Lower bounds from spin-reflection positivity for a 12-site piece of the square lattice in the extended Hubbard model

The sites, with one orbital each, lie on a square grid:

 1   2   3   4
 5   6   7   8
 9  10  11  12

The 17 nearest-neighbour bonds are 1–2–3–4, 5–6–7–8, 9–10–11–12, 1–5, 2–6, 3–7, 4–8, 5–9, 6–10, 7–11 and 8–12. The Hamiltonian is H = −t Σ hᵢⱼ + U Σ nᵢ↑nᵢ↓ + V Σ (nᵢ − 1)(nⱼ − 1), where hᵢⱼ = Σσ (c†ᵢσ cⱼσ + h.c.) hops along a bond. Here t = 1, U = 12 and V = 2 on the bonds, so energies are in units of t.

E(M) is the lowest energy of this finite lattice model with 12 electrons and Sᶻ = M, that is, with total spin at least M. We certify these energies and the spin gap.

Bounds are rounded outwards (lower ones down, upper ones up), unless marked ≈. Differences and percentages come from the printed numbers, and errors marked < are rounded up.

Sites 1, 3, 6, 8, 9 and 11 form one sublattice, against six in the other, and we start from half the difference, M = 0. Exchange particles and holes for the down spins, with a sign on one sublattice. A state becomes a 924×924 matrix W, indexed by the occupations a of six up electrons and b of six down holes. H acts as L(W) = TW + WT + D∘W, where T is the spinless hopping, ∘ multiplies entries, and D(a, b) = ½Σᵢⱼ Vᵢⱼ(aᵢ − bᵢ)(aⱼ − bⱼ) with Vᵢᵢ = 12. Moving one electron from site 1 to 2 costs D = 12 − 2 = 10. The matrix V has no eigenvalue below 5.93, so the cross term −a·Vb is minus a Gram matrix.

Replacing a Hermitian W by |W| can't raise that term and changes no other, so some lowest state has W₀ ⪰ 0 (Lieb). If W ≻ 0 and L(W) ⪰ eW, then E(0) tr(W₀W) = tr(W₀L(W)) ≥ e tr(W₀W). This matrix form of Barta's bound needs only 924×924 factorizations for 853,776 amplitudes. The one-electron levels are ±3.032, ±2.032, ±1.618, ±0.796, ±0.618 and ±0.204. W = 1 has L(W) = 2T, so the lowest six give e ≈ 2×(−8.300) = −16.600. The best determinant found gives −3.27157 and a converged Lanczos vector −4.03322. Errors below are measured from the latter, as shares of the correlation energy between the two, 0.76165.

The matrix exp(−βT) is a projected spin-density-wave state, and multiplying its entries by exp(−gD), a Jastrow factor, keeps it positive. With tr W² = 1 and δ = 10⁻⁷ added to the diagonal, the largest e and the Rayleigh quotient bracket E(0) (a dash is below −100):

β | g = 0 | g = 0.05 | g = 0.1 | g = 0.2 | g = 0.3
0.1 | [−9.6, −2.7] | [−12.0, −1.8] | [−13.7, −1.2] | [−16, −0.4] | [−17, −0.1]
0.2 | [−7.8, −3.52] | [−8.3, −3.05] | [−11.1, −2.1] | [−15, −0.9] | [−16, −0.3]
0.3 | [−28, −2.8] | [−5.5, −3.56] | [−8.9, −2.8] | [−13.4, −1.3] | [−16, −0.5]
0.5 | [−100, 0.3] | [−16, −3.28] | [−6.0, −3.59] | [−11.7, −1.9] | [−15, −0.7]
1 | [–, 7.3] | [−41, −0.4] | [−10.6, −3.41] | [−9.6, −2.6] | [−13.6, −1.1]
2 | [–, 12.4] | [−60, 3.2] | [−20, −1.8] | [−11.7, −2.9] | [−13.5, −1.3]

The best lower bound here, at β = 0.3 and g = 0.05, errs by 193%, and the best upper bound, at β = 0.5 and g = 0.1, by 58%. Lanczos vectors grown from W = 1 needn't be positive, so δ is tuned for their lower bounds.

steps | least eigenvalue of W | δ | E(0) ≥ | error | E(0) ≤ | error
4 | 9×10⁻⁴ | 0.01 | −7.08 | 400% | −3.563 | 62%
8 | −0.01 | 0.03 | −7.35 | 435% | −3.862 | 22%
12 | −0.006 | 0.03 | −9.62 | 734% | −3.949 | 11%
16 | −0.006 | 0.03 | −10.09 | 795% | −4.007 | 3.4%
24 | −0.003 | 0.01 | −7.73 | 485% | −4.0308 | 0.32%
32 | 2×10⁻⁴ | 0.001 | −5.36 | 174% | −4.03308 | 0.018%
48 | 2×10⁻⁴ | 3×10⁻⁵ | −4.21 | 23% | −4.03322 | <0.002%

After 153 Lanczos steps, W's eigenvalues begin 0.364, 0.362, 0.158, 0.158 and 0.139. With δ = 10⁻⁹ it proves −4.03323 ≤ E(0) ≤ −4.03322, in 8.3 s. Other sectors go the same way.

M | size of W | free electrons | E(M) ≥ | E(M) ≤ | E(M) − E(M − 1)
0 | 924 | −16.600 | −4.0333 | −4.0332 | –
1 | 792 | −16.192 | −3.8653 | −3.8651 | [0.1679, 0.1682]
2 | 495 | −14.956 | −3.5207 | −3.5206 | [0.3444, 0.3447]
3 | 220 | −13.364 | −2.9644 | −2.9643 | [0.5562, 0.5564]
4 | 66 | −10.128 | −2.2287 | −2.2285 | [0.7356, 0.7359]
5 | 12 | −6.064 | −1.2757 | −1.2756 | [0.9528, 0.9531]
6 | 1 | 0.000 | 0.0000 | 0.0000 | [1.2756, 1.2757]

So the ground state is a singlet, and the lowest state of higher spin is 0.1679 to 0.1682 above it, against 0.408 for free electrons.